Freezing one spin at a time: a lower bound for a 12-site piece of the triangular lattice in the attractive Hubbard model

The sites, with one orbital each, lie on a triangular grid:

         1
   2   3   4   5
 6   7   8   9  10
      11  12

The 22 nearest-neighbour bonds are 2–3–4–5, 6–7–8–9–10, 11–12, 1–3, 1–4, 2–6, 2–7, 3–7, 3–8, 4–8, 4–9, 5–9, 5–10, 7–11, 8–11, 8–12 and 9–12. The Hamiltonian is H = −t Σ hᵢⱼ + U Σ nᵢ↑nᵢ↓, where hᵢⱼ = Σσ (c†ᵢσ cⱼσ + h.c.) hops along a bond. Here t = 1 and U = −4, so energies are in units of t.

We bound E₀, the lowest energy of this finite lattice model with eight electrons, from below using only 12×12 matrices.

Bounds are rounded outwards (lower ones down, upper ones up), unless marked “about”. Gaps and percentages come from the printed numbers.

The one-electron levels are −4.175, −2.513, −1.714, −1.215, 0.236, 0.432, 0.479, 0.921, 1.594, 1.656, 2.093 and 2.204, so eight free electrons close a shell below a gap of 1.451. Minimizing the one-body part and the interaction separately gives about −35.23. From above, the best determinant found gives −24.785 and a Lanczos vector of spin 0 over 245,025 determinants gives E₀ ≤ −26.669, a correlation energy of 1.884.

Every multiplet has a state with four electrons of each spin. Write H = H↑ + H↓, where H↑ has the up spins' one-body terms and half of the interaction. The down electrons don't move in H↑ (a Falicov–Kimball model), so its minimum is found by freezing them on four sites, lowering those by 2, and filling the lowest four levels. H↓ has the same minimum. There are 495 patterns, in 255 symmetry classes, and all were bounded in interval arithmetic in 0.01 s. These are the lowest eight and the highest two. A bond is cut if just one of its ends holds a frozen electron.

frozen on | equivalent patterns | bonds cut | moving electrons there | energy ≥
{3, 6, 9, 11} | 2 | 15 | 2.65 | −13.6481
{1, 2, 5, 8} | 1 | 14 | 2.61 | −13.5882
{1, 2, 9, 11} | 2 | 13 | 2.59 | −13.5727
{2, 4, 10, 11} | 2 | 13 | 2.58 | −13.5724
{3, 5, 6, 11} | 2 | 13 | 2.57 | −13.5518
{2, 3, 9, 11} | 2 | 14 | 2.57 | −13.5400
{2, 4, 9, 11} | 2 | 14 | 2.55 | −13.5208
{3, 5, 6, 8} | 2 | 14 | 2.54 | −13.5201
{7, 8, 11, 12} | 2 | 7 | 1.93 | −12.7560
{3, 8, 11, 12} | 2 | 9 | 1.83 | −12.7317

With {3, 6, 9, 11} frozen, the filled levels are −5.002, −3.487, −2.782 and −2.377, and the next is −0.507. No pattern cuts more than its 15 bonds. Before rounding, the filled levels add up to the table's first energy, so E₀ ≥ 2×(−13.6481) = −27.2962. That closes 93% of the distance from −35.23 to the upper bound and leaves 33% of the correlation energy.

Nothing yet makes the frozen and the moving electrons share one density, as the two spins do at Sᶻ = 0 in any multiplet. Adding Σ wᵢ(nᵢ↑ − nᵢ↓) to H↑ and subtracting it from H↓ leaves H unchanged, and keeps the halves mirror images. A moving electron now pays wᵢ and a frozen one −wᵢ. The table gives mean densities per spin and site for the pattern above, each rounded on its own, and tuned values of w, with w₁ = 0.

equivalent sites | frozen | moving | trial state | w
1 | 0 | 0.13 | 0.33 | 0
2, 5 | 0 | 0.16 | 0.35 | −0.11
3, 4 | 1/2 | 0.42 | 0.36 | 0.04
6, 10 | 1/2 | 0.43 | 0.31 | −0.16
7, 9 | 1/2 | 0.40 | 0.33 | −0.17
8 | 0 | 0.20 | 0.32 | −0.19
11, 12 | 1/2 | 0.42 | 0.32 | −0.33

lowest patterns now | bonds cut | filled levels' sum ≥ | Σw over the pattern | energy ≥
{2, 3, 4, 5} | 10 | −13.7660 | −0.14 | −13.6260
{1, 2, 5, 8} | 14 | −14.0352 | −0.41 | −13.6252
{3, 6, 9, 11} | 15 | −14.2450 | −0.62 | −13.6250
{1, 2, 3, 5} | 9 | −13.7789 | −0.18 | −13.5989
{3, 5, 6, 8} | 14 | −14.0155 | −0.42 | −13.5955
{3, 4, 5, 6} | 11 | −13.7818 | −0.19 | −13.5918

So E₀ ≥ 2×(−13.6260) = −27.2520, and the gap shrinks by 7%, to 31% of the correlation energy. For other U and electron numbers N the same steps give:

U | N | a lowest pattern at w = 0 | bonds cut | E₀ ≥ | with tuned w | E₀ ≤ (determinant)
0.5 | 8 | {6, 10, 11, 12} | 8 | −18.628 | −18.612 | −18.564
2 | 8 | {1, 2, 10, 11} | 10 | −17.156 | −17.076 | −16.561
4 | 8 | {1, 2, 10, 11} | 10 | −15.877 | −15.650 | −13.898
8 | 8 | {1, 2, 10, 11} | 10 | −14.511 | −13.944 | −10.499
16 | 8 | {2, 6, 10, 11} | 8 | −13.437 | −12.568 | −8.168
−4 | 2 | {8} | 6 | −9.547 | −9.173 | −8.883
−4 | 4 | {7, 9} | 10 | −16.597 | −16.034 | −15.137
−4 | 6 | {3, 9, 11} | 13 | −22.170 | −21.938 | −20.181
−4 | 10 | {3, 4, 6, 10, 11} | 15 | −31.111 | −30.924 | −28.542
−4 | 12 | {1, 3, 6, 9, 10, 11} | 15 | −34.719 | −34.389 | −32.169
−4 | 14 | {1, 3, 4, 6, 10, 11, 12} | 14 | −38.160 | −37.570 | −35.590